Quantum bond vibrations in the dication of pyrene, C₁₆H₁₀²⁺

In a Su–Schrieffer–Heeger model without Coulomb terms, 14 π electrons in all, each of spin ½, move on 16 carbon atoms, bonded along 1–2–3–4–5–6–7–8–9–10–11–12–13–14–1, 3–15–16–6, 10–16, 13–15. The one-electron matrix h has −t on each of the 19 bonds, and each t is the coordinate of its own untruncated oscillator, with the potential (t − 1)²/κ and the quantum ω. In units of an unstrained bond's hopping, κ = 1 and ω = 0.2. Enclose the ground energy E, counted from the free oscillators' zero-point energy.

Bounds are rounded outwards (lower ones down, upper ones up), and both terms of a bond's energy are rounded so as to lower it. The tables' gaps come from the printed numbers.

At t = 1, det(x + h) = (x − 1)(x + 1)(x − 2)(x + 2)(x³ + x² − 2x − 1)(x³ − x² − 2x + 1)(x³ + 3x² − 3)(x³ − 3x² + 3). The occupied Hückel levels are −2.532, −2.000, −1.802, −1.347, −1.247, −1.000, −0.879, which before rounding give −21.615. A Lewis structure that doubles 1–2, 3–15, 4–5, 6–16, 7–8, 9–10, 11–12, at t = 2, gives E ≤ −7·3 = −21.

At any geometry the electrons' energy is at least −tr|X| − 2μ, with X = h − μ, and tr|X| ≤ tr(A + XA⁻¹X)/2 for every matrix A > 0. That is quadratic in the t's, so H lies above a set of softened harmonic oscillators. For μ = 0 and a diagonal A, each atom adds −A/2. A bond gains −ct², with c the mean of 1/A on its two atoms, and its ground energy is −c/(1 − κc) + (ω/2)(√(1 − κc) − 1).
A = 2.6, as in McClelland's bound, gives E ≥ −16·1.3 − 19(0.625 + 0.0216) = −33.0854. Better, take A = 2.4 on the ten atoms with two bonds and 2.8 on the six atoms with three bonds:
six bonds of type 2–2: c = 5/12, 1 − κc = 7/12, energy −0.7143 − 0.0237
eight bonds of type 2–3: c = 65/168, 1 − κc = 103/168, energy −0.6311 − 0.0217
five bonds of type 3–3: c = 5/14, 1 − κc = 9/14, energy −0.5556 − 0.0199
So E ≥ −(10·2.4 + 6·2.8)/2 − 6·0.738 − 8·0.6528 − 5·0.5755 = −32.9279.

From above, relaxing the bonds to t = 1 + κp, with p the bond order, moves the levels to −3.92, −3.12, −2.85, −2.25, −1.87, −1.58, −1.48, at an elastic cost of 6.274. From the unrounded levels, that determinant gives E ≤ −27.873, and mixing in states with one phonon and one electron–hole pair gives E ≤ −28.048 (40 ms). The unrounded levels' HOMO–LUMO gap goes from 0.434 to 0.855. The tables give upper minus lower bound relative to the upper bound's gain over Hückel, here 6.433. The choice A = |X|, with μ at the Fermi level, makes the inequality exact at one geometry. At the relaxed one its diagonal is 2.27, 2.08, 2.50, 2.14, 2.14, 2.50, 2.08, 2.27, 2.08, 2.50, 2.14, 2.14, 2.50, 2.08, 2.43, 2.43. The first two rows are worked above, and the last bound is a separate certificate with a full matrix A.
A | E ≥ | gap
a number | −33.0854 | 78%
by number of bonds | −32.9279 | 76%
|X| with every t ≈ 1.57 | no bound: the oscillators are unstable | undefined
|X| at the relaxed geometry | no bound: the oscillators are unstable | undefined
optimized (30 ms) | −28.756 | 11%

The optimized A leaves frequencies of 0.40 to 0.76 times ω. Against the determinant it loses 0.883, 12% of that in the potential's minimum and 88% in zero-point energy, while the phonon admixture gains 0.175. Uncertified:
bonds | Hückel p | relaxed t | mean t in the lower bound
1–2, 1–14, 7–8, 8–9 | 0.67 | 1.68 | 1.64
2–3, 6–7, 9–10, 13–14 | 0.47 | 1.44 | 1.49
3–4, 5–6, 10–11, 12–13 | 0.60 | 1.62 | 1.55
3–15, 6–16, 10–16, 13–15 | 0.52 | 1.52 | 1.49
4–5, 11–12 | 0.60 | 1.60 | 1.64
15–16 | 0.54 | 1.55 | 1.53

one change | range of relaxed t | E ≥, relaxed A | E ≥, optimized A | E ≤ | gap
ω = 0.03 | as above | unstable | −28.030 | −27.903 | 2.0%
ω = 0.3 | as above | unstable | −29.130 | −28.121 | 16%
ω = 0.5 | as above | unstable | −29.814 | −28.247 | 24%
ω = 1 | as above | unstable | −31.319 | −28.496 | 41%
κ = 0.1 | 1.05 to 1.07 | −22.363 | −22.358 | −22.266 | 14%
κ = 0.2 | 1.09 to 1.13 | −23.103 | −23.089 | −22.914 | 13%
κ = 0.3 | 1.14 to 1.20 | −23.839 | −23.812 | −23.560 | 13%
κ = 1.2 | 1.52 to 1.81 | unstable | −30.153 | −29.324 | 11%
κ = 1.5 | 1.64 to 2.02 | unstable | −32.249 | −31.235 | 11%